Lowest level of a quantum-well structure with 150 meV barriers

In this cross-section the outer rectangles reach to infinity. The inner columns are 6, 5 and 8 nm wide, and the inner rows, from the top, 4 and 6 nm high.

  1    2   [3]   4    5
  6    7   [8]  [9]  10
 11  [12] [13] [14] [15]
 16   17  [18]  19   20

Brackets mark the well material, with V = 0 and effective mass m = 0.067. Elsewhere V = 150 meV and m = 0.084. Bound the lowest level E of −∇·c∇ + V in the plane, where c = (38.1/m) meV·nm², and its binding energy below the continuum of the quantum wells. Then bound the probabilities of some well-occupied rectangles.

Bounds, including those on the binding energy and probabilities, are rounded outwards (lower ones down, upper ones up). Gaps, binding energies and the probabilities' ranges come from the printed bounds.

In meV and nm, c = 568.7 in the well and 453.6 outside. Motion along any one column or row costs at least that line's one-dimensional lowest level ε.

line | well widths | ε ≥
column 1, 6, 11, 16 | no well | 150
column 2, 7, 12, 17 | 6 nm | 50.7
column 3, 8, 13, 18 | unbounded | 0
column 4, 9, 14, 19 | 10 nm | 26.9
column 5, 10, 15, 20 | 6 nm | 50.7
row 1, 2, 3, 4, 5 | 5 nm | 61.3
row 6, 7, 8, 9, 10 | 13 nm | 18.5
row 11, 12, 13, 14, 15 | unbounded | 0
row 16, 17, 18, 19, 20 | 5 nm | 61.3

The outermost lines put the continuum's edge between 50.7143 and 50.7144. With ε as the potential along the other axis, and the smaller c throughout, the adiabatic bound is E ≥ 25.4 by columns and 23.2 by rows. Hard walls around a 13×10 nm rectangle give E ≤ 568.7×269π²/16900 ≤ 89.4, too high to show binding.

Hersch's method gives each shared border its own number p, and adds p∫ψ² over that border to the energy on one side and −p∫ψ² on the other, which changes nothing in total. Each rectangle then separates into intervals with these Robin coefficients at their ends (c∂ψ/∂n + pψ = 0), and E is at least the lowest rectangle's level. The table gives each interval's two coefficients and its ground state, with rounded constants and coordinates measured within the rectangle, and adds up the exact levels, each rounded down.

rectangle | x ends: ground state | y ends: ground state | level ≥
1 | (open, −196): exp(0.432x) | (−120, open): exp(−0.265y) | 150 − 84.7 − 31.8 = 33.5
2 | (196, −222): cosh(0.490x + 1.4) | (−56, open): exp(−0.123y) | 150 − 108.8 − 7.0 = 34.2
3 | (222, 108): cos(0.298x − 0.92) | (−100, open): exp(−0.176y) | 50.3 − 17.6 = 32.7
4 | (−108, 122): sinh(0.237(8−x) + 1.4) | (−204, open): exp(−0.450y) | 150 − 25.6 − 91.8 = 32.6
5 | (−122, open): exp(−0.269x) | (−196, open): exp(−0.432y) | 150 − 32.9 − 84.7 = 32.4
6 | (open, −152): exp(0.335x) | (−170, 120): cosh(0.381(4−y) + 0.86) | 150 − 51.0 − 66.0 = 33.0
7 | (152, −174): cosh(0.384x + 1.3) | (−142, 56): cosh(0.334(4−y) + 0.39) | 150 − 67.0 − 50.6 = 32.4
8 | (174, 4): sin(0.204x + 0.59) | (−34, 100): cos(0.126y + 0.44) | 23.5 + 9.0 = 32.5
9 | (−4, 164): sin(0.135(8−x) + 0.44) | (−32, 204): sin(0.197(4−y) + 0.50) | 10.3 + 22.1 = 32.4
10 | (−164, open): exp(−0.362x) | (−164, 196): sinh(0.358(4−y) + 1.2) | 150 − 59.3 − 58.1 = 32.6
11 | (open, −268): exp(0.591x) | (176, 170): cos(0.301y − 0.91) | 150 − 158.4 + 41.0 = 32.6
12 | (268, −84): sinh(0.0980x + 0.21) | (150, 142): cos(0.260y − 0.79) | −5.5 + 38.3 = 32.8
13 | (84, 6): cos(0.161x − 0.74) | (92, 34): cos(0.177y − 0.74) | 14.8 + 17.8 = 32.6
14 | (−6, 92): cos(0.110x + 0.096) | (194, 32): sin(0.212y + 0.56) | 6.8 + 25.6 = 32.4
15 | (−92, open): exp(−0.162x) | (228, 164): cos(0.289y − 0.95) | −14.9 + 47.3 = 32.4
16 | (open, −148): exp(0.326x) | (open, −176): exp(0.388y) | 150 − 48.3 − 68.3 = 33.4
17 | (148, −174): cosh(0.384x + 1.3) | (open, −150): exp(0.331y) | 150 − 67.0 − 49.7 = 33.3
18 | (174, 122): cos(0.290x − 0.81) | (open, −92): exp(0.162y) | 47.7 − 14.9 = 32.8
19 | (−122, 24): cosh(0.274(8−x) + 0.20) | (open, −194): exp(0.428y) | 150 − 34.0 − 83.0 = 33.0
20 | (−24, open): exp(−0.0529x) | (open, −228): exp(0.503y) | 150 − 1.3 − 114.7 = 34.0

Hence E ≥ 32.4, set by rectangles 5, 7, 9, 14 and 15. Subdividing tightens this. Each row below uses the optimal p on its grid for the lower bound, and Rayleigh–Ritz with piecewise biquadratic functions for the upper one. Those end in exponential tails.

parts per inner side | per open side | numbers p | lower | upper | gap/binding | time
1 | 1 | 31 | 32.65 | 35.72 | 18% | 10 ms
2 | 2 | 142 | 33.37 | 33.93 | 3.3% | 30 ms
4 | 4 | 604 | 33.586 | 33.687 | 0.59% | 70 ms
8 | 8 | 2488 | 33.652 | 33.679 | 0.16% | 0.3 s
16 | 17 | 10676 | 33.6712 | 33.6777 | 0.038% | 2.1 s

It binds by 17.0366 to 17.0432 meV (the table divides by the first), where the adiabatic bound allows 25.4 and the certificate 18.4.

Add a potential ±v where the ground state has probability P. As a trial state it gives E(±v) ≤ E ± vP, so with E ≤ 33.6777, Hersch's lower bounds on E(+v) and E(−v) confine P.

place | v | E(+v) ≥ | E(−v) ≥ | proved range of P | best trial state
14 | 2 | 34.2014 | 33.0858 | 26.1% to 29.6% | 27.9%
13 | 2 | 34.0732 | 33.2199 | 19.7% to 22.9% | 21.4%
9 | 2 | 33.9291 | 33.3683 | 12.5% to 15.5% | 14.0%
8 | 5 | 34.1495 | 33.1228 | 9.4% to 11.1% | 10.3%
the barrier | 5 | 34.0208 | 33.2720 | 6.8% to 8.2% | 7.5%